Two-sided bounds on the ionization energies of HAsO

HAsO lies in the yz plane, with z pointing from As to O and H on the +y side. It has As–H = 1.58 Å, As–O = 1.64 Å and ∠HAsO = 103°. Ĥ is the Coulomb Hamiltonian of 12 electrons (30 more are frozen) in 9 orbitals: 12a′² 13a′² 14a′² 15a′² 5a″² 16a′² of Hartree–Fock (RHF) in cc-pVDZ, and the 3 virtual combinations closest to the STO-3G space. Its rounded integrals define a finite-basis problem, not the continuum one. Energies are in eV, with totals counted from E(RHF) = −2309.548 Eh. The Fock levels are 12a′ −34.76 (78% on O), 13a′ −20.89 (62% on As), 14a′ −15.15 (54% on O), 15a′ −13.72 (71% on O), 5a″ −12.37 (69% on O), 16a′ −10.62 (43% on As), 6a″ 2.18 (69% on As), 17a′ 8.90 (57% on As) and 18a′ 11.20 (62% on As). Percentages are uncertified weights of orbitals on atoms and, below, of vectors in excitations i → a of the RHF determinant (only the largest are listed).

ψ is the lowest of 1316 ¹A′ states (in Cs). Bound the vertical ionization energies I₁ ≤ I₂ ≤ …, counted within each symmetry, to ²A′ and ²A″ states of HAsO⁺ in the same orbitals, with trial spaces of up to n + 1 holes and n particles (1h, 2h1p, …) and sharp floors under higher levels. Bounds are rounded outwards. Widths are taken from the printed bounds; other table entries, intermediate steps and diagnostics use unrounded values.

As exceptions, the intervals for I + ε and comparisons between bounds come from the printed numbers. In the tables, the Ritz value θ₁ is an upper bound, and so is rounded up.

A converged Temple bound fixes ψ's energy at −2.8061. Counted from there, Ritz values θ_j are upper bounds on I_j. Let W be the Gram matrix of their residuals, with W₁₁ = σ₁². Let β_m be level m + 1, rounded down after an untimed diagonalization and proved by a Cholesky factorization, so that I_(m+1) ≥ β_m. If θ_m < β_m, the eigenvalues of the m×m matrix θ_j δ_jk − W_jk/√((β_m − θ_j)(β_m − θ_k)) are lower bounds on I₁ to I_m (Lehmann; Temple for m = 1).

²A′ has 3080 states, beginning with 83% 16a′ hole, 69% 15a′ hole, 64% 14a′ hole and 81% 5a″ 16a′ → 6a″, and β₁ = 12.04, β₂ = 13.40 and β₃ = 14.75. The bare 16a′ hole has θ = 10.617 + 2.806, and 33% of its variance is from 2h1p terms; its largest part is 12% 15a′ 5a″ 16a′ → 6a″ 18a′. At 4h3p, θ₁ = 9.634, θ₂ = 12.132, W₁₁ = 4.650, W₂₂ = 5.142 and |W₁₂| = 1.360. Temple gives I₁ ≥ 9.634 − 4.650/(12.04 − 9.634) ≈ 7.70. For m = 2 the diagonal is 9.634 − 4.650/3.766 = 8.40 and 12.132 − 5.142/1.268 = 8.08, and the coupling 1.360/√(3.766×1.268) = 0.622, so I₁ ≥ 7.59 and I₂ ≥ 8.88.
space | size | ms | θ₁ | σ₁ | I₁ ≥ (m = 1) | I₁ ≥ (m = 2) | I₁ ≥ (m = 3) | I₂ without β₁ | I₃ without β₂
1h | 5 | 26 | 13.43 | 11.5 | – | – | – | ≤ 16.53 | ≤ 17.96
2h1p | 67 | 26 | 11.30 | 7.71 | −69.07 | – | – | ≤ 13.83 | ≤ 15.26
3h2p | 422 | 43 | 9.89 | 4.26 | 1.44 | −6.69 | −4.06 | [5.28, 12.41] | [7.00, 13.77]
4h3p | 1322 | 350 | 9.64 | 2.16 | 7.70 | 7.59 | 8.32 | [9.67, 12.14] | [10.80, 13.48]
5h4p | 2411 | 2800 | 9.57 | 0.795 | 9.31 | 9.40 | 9.44 | [11.84, 12.06] | [13.04, 13.41]
6h5p | 2965 | 5000 | 9.5624 | 0.187 | 9.5482 | 9.5532 | 9.5556 | [12.026, 12.047] | [13.385, 13.402]
At 6h5p, m = 3 is 2.1 times as tight as Temple. At 3h2p, m = 2 is 2.0 times looser than Temple.

²A″ has 2968 states, beginning with 87% 5a″ hole, 69% 16a′² → 6a″, 67% 15a′ 16a′ → 6a″ and 73% 15a′ 16a′ → 6a″, and β₁ = 12.98, β₂ = 15.11 and β₃ = 16.05. The bare 5a″ hole has θ = 12.373 + 2.806, and 41% of its variance is from 2h1p terms; its largest part is 12% 5a″² → 6a″. At 4h3p, Temple gives I₁ ≥ 11.940 − 1.438²/(12.98 − 11.940) ≈ 9.95.
space | size | ms | θ₁ | σ₁ | I₁ ≥ (m = 1) | I₁ ≥ (m = 2) | I₁ ≥ (m = 3)
1h | 1 | 8 | 15.18 | 10.5 | – | – | –
2h1p | 47 | 22 | 13.15 | 6.52 | – | – | –
3h2p | 382 | 33 | 12.16 | 3.62 | −3.65 | −11.28 | −355
4h3p | 1282 | 300 | 11.94 | 1.44 | 9.95 | 9.55 | 5.64
5h4p | 2335 | 2200 | 11.911 | 0.475 | 11.699 | 11.839 | 11.856
6h5p | 2873 | 4500 | 11.9079 | 0.108 | 11.8971 | 11.9042 | 11.9051
At 6h5p, m = 3 is 3.9 times as tight as Temple. At 4h3p, m = 3 is 3.2 times looser than Temple.

The best bounds, including those from β, compare with Koopmans' theorem (ε is the Fock level, as rounded) as follows, for the distinct tabulated levels enclosed to within 2 eV:
state | largest part | I | width/I | Koopmans' −ε | I + ε
1 ²A′ | 83% 16a′ hole | [9.5556, 9.5624] | 0.071% | 10.62 | [−1.0644, −1.0576]
1 ²A″ | 87% 5a″ hole | [11.9051, 11.9079] | 0.024% | 12.37 | [−0.4649, −0.4621]
2 ²A′ | 69% 15a′ hole | [12.04, 12.047] | 0.058% | 13.72 | [−1.680, −1.673]
3 ²A′ | 64% 14a′ hole | [13.40, 13.402] | 0.015% | 15.15 | [−1.750, −1.748]